Testing a local energy checked on a grid for a sech-type well on the line

(a) A particle on the line has H = −d²/dx² + V with V = −2 sech²x − 8 sech⁴x (ħ²/2m = 1). E₀ is its lowest energy. The ground state has no node, so work among even states. Put y = sech²x ∈ (0, 1], so that y′ = −2y tanh x, tanh²x = 1 − y and V = −2y − 8y². Let C be the least value of Hξ/ξ at y = 1/4, 1/2 and 1, where ξ > 0 has −ξ′/ξ = 4y tanh x. Prove or refute the claim E₀ ≥ C.
(b) As in (a), with V = −6 sech²x − 8 sech⁴x (which becomes −6y − 8y²) and −ξ′/ξ = (6y − 1) tanh x.
(c) As in (a), with V = −16 sech²x − 8 sech⁴x (which becomes −16y − 8y²) and −ξ′/ξ = (23y/2 − 4) tanh x.

Bounds are rounded outwards (lower ones down, upper ones up). Gaps and percentages come from the rounded numbers as printed.

(a) The local energy is −2y − 8y² + (12y² − 8y) − (16y² − 16y³) = −10y − 12y² + 16y³, with the values
  y = 1/4: −5/2 − 3/4 + 1/4 = −3
  y = 1/2: −5 − 3 + 2 = −6
  y = 1: −10 − 12 + 16 = −6
so C = −6. But at y = 2/3 it is −20/3 − 16/3 + 128/27 = −196/27, which is lower, so Barta's inequality with ξ does not give C.

The state ψ = (sech x)^a has ⟨yⁿ⁺¹⟩/⟨yⁿ⟩ = 2(a + n)/(2a + 2n + 1), and kinetic energy a²/(2a + 1). So ⟨H⟩ = a²/(2a + 1) − 4a/(2a + 1) − 32a(a + 1)/((2a + 1)(2a + 3)), which has a minimum near a = 3.20, and a = 3 gives E₀ ≤ 9/7 − 12/7 − 128/21 = −137/21 < −6.523. That is less than C, so the claim is false.

A valid lower bound. For real W(x), integrating ‖ψ′ + Wψ‖² by parts gives H = A†A + U, with A = d/dx + W and U = V + W′ − W². As A†A ≥ 0, E₀ ≥ inf U, and a number lies under U if the difference can be written with no negative term. With W = ay tanh x, U = −(2a + 2)y + (−a² + 3a − 8)y² + a²y³, and inf U is largest near a = 3.16. For W = 3y tanh x,
  W′ = 9y² − 6y and W² = 9y² − 9y³
  U = −8y − 8y² + 9y³
  U + 57/8 = 57/8 − 8y − 8y² + 9y³ = (y − 11/12)²(135/16 + 9y) + (1/16)(y − 3/4)² ≥ 0
so E₀ ≥ −57/8 = −7.125.

So −7.125 ≤ E₀ ≤ −6.523, a gap of 17% of the zero-point energy (3.47). Numerically (uncertified) E₀ ≈ −6.5329. On the same scale the lower bound misses it by 17%, and the upper by 0.29%. C = −6 lies above the numerical E₀ by 15% of that scale.

(b) The local energy is −6y − 8y² + (18y² − 13y) − (1 − 13y + 48y² − 36y³) = −1 − 6y − 38y² + 36y³, with the values
  y = 1/4: −1 − 3/2 − 19/8 + 9/16 = −69/16
  y = 1/2: −1 − 3 − 19/2 + 9/2 = −9
  y = 1: −1 − 6 − 38 + 36 = −9
so C = −9. But at y = 2/3 it is −1 − 4 − 152/9 + 32/3 = −101/9, which is lower, so Barta's inequality with ξ does not give C.

The state ψ = (sech x)^a has ⟨yⁿ⁺¹⟩/⟨yⁿ⟩ = 2(a + n)/(2a + 2n + 1), and kinetic energy a²/(2a + 1). So ⟨H⟩ = a²/(2a + 1) − 12a/(2a + 1) − 32a(a + 1)/((2a + 1)(2a + 3)), which has a minimum near a = 3.76, and a = 4 gives E₀ ≤ 16/9 − 16/3 − 640/99 = −992/99 < −10.0202. That is less than C, so the claim is false.

A valid lower bound. With W = (a + by) tanh x, U = −a² + (a² − 2ab + a − 2b − 6)y + (2ab − b² + 3b − 8)y² + b²y³, and inf U is largest near a = 3.17 and b = 0.801. For W = (19/6 + 4y/5) tanh x,
  W′ = 47y/30 + 12y²/5 and W² = 361/36 − 893y/180 − 332y²/75 − 16y³/25
  U = −361/36 + 19y/36 − 88y²/75 + 16y³/25
  U + 4517/450 = 1/100 + 19y/36 − 88y²/75 + 16y³/25 = (16/25)y(y − 11/12)² + (1/100)(1 − y) ≥ 0
so E₀ ≥ −4517/450 > −10.0378.

So −10.0378 ≤ E₀ ≤ −10.0202, a gap of 0.44% of the zero-point energy (3.97). Numerically (uncertified) E₀ ≈ −10.02864. On the same scale the lower bound misses it by 0.23%, and the upper by 0.21%. C = −9 lies above the numerical E₀ by 26% of that scale.

(c) The local energy is −16y − 8y² + (69y²/2 − 27y) − (16 − 108y + 897y²/4 − 529y³/4) = −16 + 65y − 791y²/4 + 529y³/4, with the values
  y = 1/4: −16 + 65/4 − 791/64 + 529/256 = −2571/256
  y = 1/2: −16 + 65/2 − 791/16 + 529/32 = −525/32
  y = 1: −16 + 65 − 791/4 + 529/4 = −33/2
so C = −33/2 = −16.5. But at y = 2/3 it is −16 + 130/3 − 791/9 + 1058/27 = −577/27, which is lower, so Barta's inequality with ξ does not give C.

The state ψ = (sech x)^a has ⟨yⁿ⁺¹⟩/⟨yⁿ⟩ = 2(a + n)/(2a + 2n + 1), and kinetic energy a²/(2a + 1). So ⟨H⟩ = a²/(2a + 1) − 32a/(2a + 1) − 32a(a + 1)/((2a + 1)(2a + 3)), which has a minimum near a = 4.86, and a = 5 gives E₀ ≤ 25/11 − 160/11 − 960/143 = −2715/143 < −18.986. That is less than C, so the claim is false.

A valid lower bound. With W = a tanh x, U = −a² + (a² + a − 16)y − 8y², and inf U is largest near a = 4.42. For W = (13/3) tanh x,
  W′ = 13y/3 and W² = 169/9 − 169y/9
  U = −169/9 + 64y/9 − 8y²
  U + 59/3 = 8/9 + 64y/9 − 8y² = (1 − y)(8/9 + 8y) ≥ 0
so E₀ ≥ −59/3 > −19.667.

So −19.667 ≤ E₀ ≤ −18.986, a gap of 14% of the zero-point energy (5.01). Numerically (uncertified) E₀ ≈ −18.9886. On the same scale the lower bound misses it by 14%, and the upper by 0.052%. C = −16.5 lies above the numerical E₀ by 50% of that scale.